A sum of squares for free fermions on a sawtooth ring of four triangles

The c are fermion operators, and n = c†c. There are N particles. Enclose the lowest eigenvalue E₀ of
  (a) H = −n₂ − n₄ − n₆ − n₈ − (2c†₁c₂ + c†₁c₃ + c†₁c₇ + 2c†₁c₈ + 2c†₂c₃ + 2c†₃c₄ + c†₃c₅ + 2c†₄c₅ + 2c†₅c₆ + c†₅c₇ + 2c†₆c₇ + 2c†₇c₈ + h.c.); N = 6
  (b) H = −3n₂ − 3n₄ − 3n₆ − 3n₈ − (c†₁c₂ + 3c†₁c₃ + 3c†₁c₇ + c†₁c₈ + c†₂c₃ + c†₃c₄ + 3c†₃c₅ + c†₄c₅ + c†₅c₆ + 3c†₅c₇ + c†₆c₇ + c†₇c₈ + h.c.); N = 4

Bounds are rounded outwards (lower ones down, upper ones up). Unless stated otherwise, percentages come from the rounded numbers as printed.

(a) The aim is to write the energy as a constant plus squares A†A, whose means cannot be negative. H is unchanged by complex conjugation and the site permutations (1 3 5 7)(2 4 6 8) and (1 3)(4 8)(5 7). Average the ground state over the group that these generate, and write ≃ between operators that then have equal means. Then H ≃ −4n₂ − 32c†₁c₂ − 8c†₁c₃. Take
  A₁ = 4c†₁ + 5c†₇ + 8c†₈
    A₁†A₁ = 105 − 16n₁ − 25n₇ − 64n₈ − (20c†₁c₇ + 32c†₁c₈ + 40c†₇c₈ + h.c.) ≃ 105 − 41n₁ − 64n₂ − 144c†₁c₂ − 40c†₁c₃
  A₂ = 2c†₃ − c†₅
    A₂†A₂ = 5 − 4n₃ − n₅ + (2c†₃c₅ + h.c.) ≃ 5 − 5n₁ + 4c†₁c₃
  (Σn − 6) ≃ −6 + 4n₁ + 4n₂, whose mean is 0
Let W = 2A₁†A₁ + 2A₂†A₂ + 23(Σn − 6), and compare it with the energy term by term:
operator | coefficient in W | in 9H
c†₁c₂ | 2·(−144) = −288 | −288
c†₁c₃ | 2·(−40) + 2·4 = −72 | −72
n₂ | 2·(−64) + 23·4 = −36 | −36
n₁ | 2·(−41) + 2·(−5) + 23·4 = 0 | 0
1 | 2·105 + 2·5 + 23·(−6) = 82 | 0
So 9H ≃ W − 82. As ⟨W⟩ ≥ 0, E₀ ≥ −82/9 ≥ −9.1112.

For an upper bound, take the product (unnormalized; a ket lists its sites' occupations, and its own creation operators stand in the order of those sites):
  3|110⟩ − 3|101⟩ − 5|011⟩ on sites 1, 2 and 8, with ⟨c†₁c₂⟩ = ⟨c†₁c₈⟩ = 15/43, ⟨n₂⟩ = ⟨n₈⟩ = 34/43
  |11110⟩ + 4|11101⟩ + 6|11011⟩ + 4|10111⟩ + |01111⟩ on sites 3, 4, 5, 6 and 7, with ⟨c†₃c₄⟩ = ⟨c†₆c₇⟩ = 2/35, ⟨c†₃c₅⟩ = ⟨c†₅c₇⟩ = −3/35, ⟨c†₄c₅⟩ = ⟨c†₅c₆⟩ = 12/35, ⟨n₄⟩ = ⟨n₆⟩ = 27/35
The blocks are created one after another. Between two of them, hopping has mean 0, and densities are independent. This gives −8·(15/43) − 8·(2/35) − 4·(−3/35) − 8·(12/35) = −1700/301 from the hopping and −2·(34/43) − 2·(27/35) = −4702/1505 from the site terms. So ⟨H⟩ = −1886/215 ≤ −8.7720.

Hence −9.1112 ≤ E₀ ≤ −8.7720, a gap of 6.0% of the energy that the trial state gains by hopping (5.648). Numerically (uncertified) E₀ ≈ −8.9034, so the lower bound has 61% of the slack. Of the unrounded lower bound's slack in the ground state, in shares rounded to add up, the squares in turn hold 10%, 90%.

(b) Average as before. Then H ≃ −12n₂ − 16c†₁c₂ − 24c†₁c₃. Take
  A₁ = c₁ − 2c₃ − 2c₄ + 10c₅ − 11c₇ + 3c₈
    A₁†A₁ = n₁ + 4n₃ + 4n₄ + 100n₅ + 121n₇ + 9n₈ − (2c†₁c₃ + 2c†₁c₄ − 10c†₁c₅ + 11c†₁c₇ − 3c†₁c₈ − 4c†₃c₄ + 20c†₃c₅ − 22c†₃c₇ + 6c†₃c₈ + 20c†₄c₅ − 22c†₄c₇ + 6c†₄c₈ + 110c†₅c₇ − 30c†₅c₈ + 33c†₇c₈ + h.c.) ≃ 226n₁ + 13n₂ − 92c†₁c₂ − 286c†₁c₃ + 88c†₁c₄ + 64c†₁c₅ − 12c†₂c₆
  A₂ = 5c†₁ + 3c†₃ − c†₄ + 3c†₅ + 6c†₇ + 9c†₈
    A₂†A₂ = 161 − 25n₁ − 9n₃ − n₄ − 9n₅ − 36n₇ − 81n₈ − (15c†₁c₃ − 5c†₁c₄ + 15c†₁c₅ + 30c†₁c₇ + 45c†₁c₈ − 3c†₃c₄ + 9c†₃c₅ + 18c†₃c₇ + 27c†₃c₈ − 3c†₄c₅ − 6c†₄c₇ − 9c†₄c₈ + 18c†₅c₇ + 27c†₅c₈ + 54c†₇c₈ + h.c.) ≃ 161 − 79n₁ − 82n₂ − 186c†₁c₂ − 144c†₁c₃ − 86c†₁c₄ − 66c†₁c₅ + 18c†₂c₆
  (Σn − 4) ≃ −4 + 4n₁ + 4n₂, whose mean is 0
Let W = A₁†A₁ + A₂†A₂ − 37(Σn − 4):
operator | in W | in 18H
c†₁c₂ | −92 − 186 = −278 | −288
c†₁c₃ | −286 − 144 = −430 | −432
n₂ | 13 − 82 − 37·4 = −217 | −216
n₁ | 226 − 79 − 37·4 = −1 | 0
c†₁c₄ | 88 − 86 = 2 | 0
c†₁c₅ | 64 − 66 = −2 | 0
c†₂c₆ | −12 + 18 = 6 | 0
1 | 161 − 37·(−4) = 309 | 0
So 18H ≃ W − 309 + n₁ + n₂ − 10c†₁c₂ − 2c†₁c₃ − 2c†₁c₄ + 2c†₁c₅ − 6c†₂c₆. As ⟨W⟩ ≥ 0 and products of n's have means in [0, 1] and the other terms in [−½, ½], E₀ ≥ (−309 − 5 − 1 − 1 − 1 − 3)/18 = −160/9 ≥ −17.7778.

For an upper bound, fill the orthogonal orbitals (1, −2, 1, 3, 1, −2, 1, 3), (1, 1, 1, 0, 1, 1, 1, 0), (0, −2, −1, −2, 0, 2, 1, 2) and (−1, −2, 0, 2, 1, 2, 0, −2). Then γᵢⱼ = ⟨c†ᵢcⱼ⟩ is the sum of vᵢvⱼ/|v|² over the orbitals v, so γ₁₁ = γ₃₃ = γ₅₅ = γ₇₇ = 23/90, γ₂₂ = γ₄₄ = γ₆₆ = γ₈₈ = 67/90, γ₁₂ = γ₁₈ = γ₂₃ = γ₃₄ = γ₄₅ = γ₅₆ = γ₆₇ = γ₇₈ = 19/90, γ₁₃ = γ₁₇ = γ₃₅ = γ₅₇ = 1/5. This gives −16·(19/90) − 24·(1/5) = −368/45 from the hopping and −12·(67/90) = −134/15 from the site terms. So ⟨H⟩ = −154/9 ≤ −17.1111.

Hence −17.7778 ≤ E₀ ≤ −17.1111, a gap of 8.2% of the energy that the trial state gains by hopping (8.178). Numerically E₀ ≈ −17.1231, so the lower bound has 98% of the slack. The squares hold 6%, 5%, and the leftover terms 89%.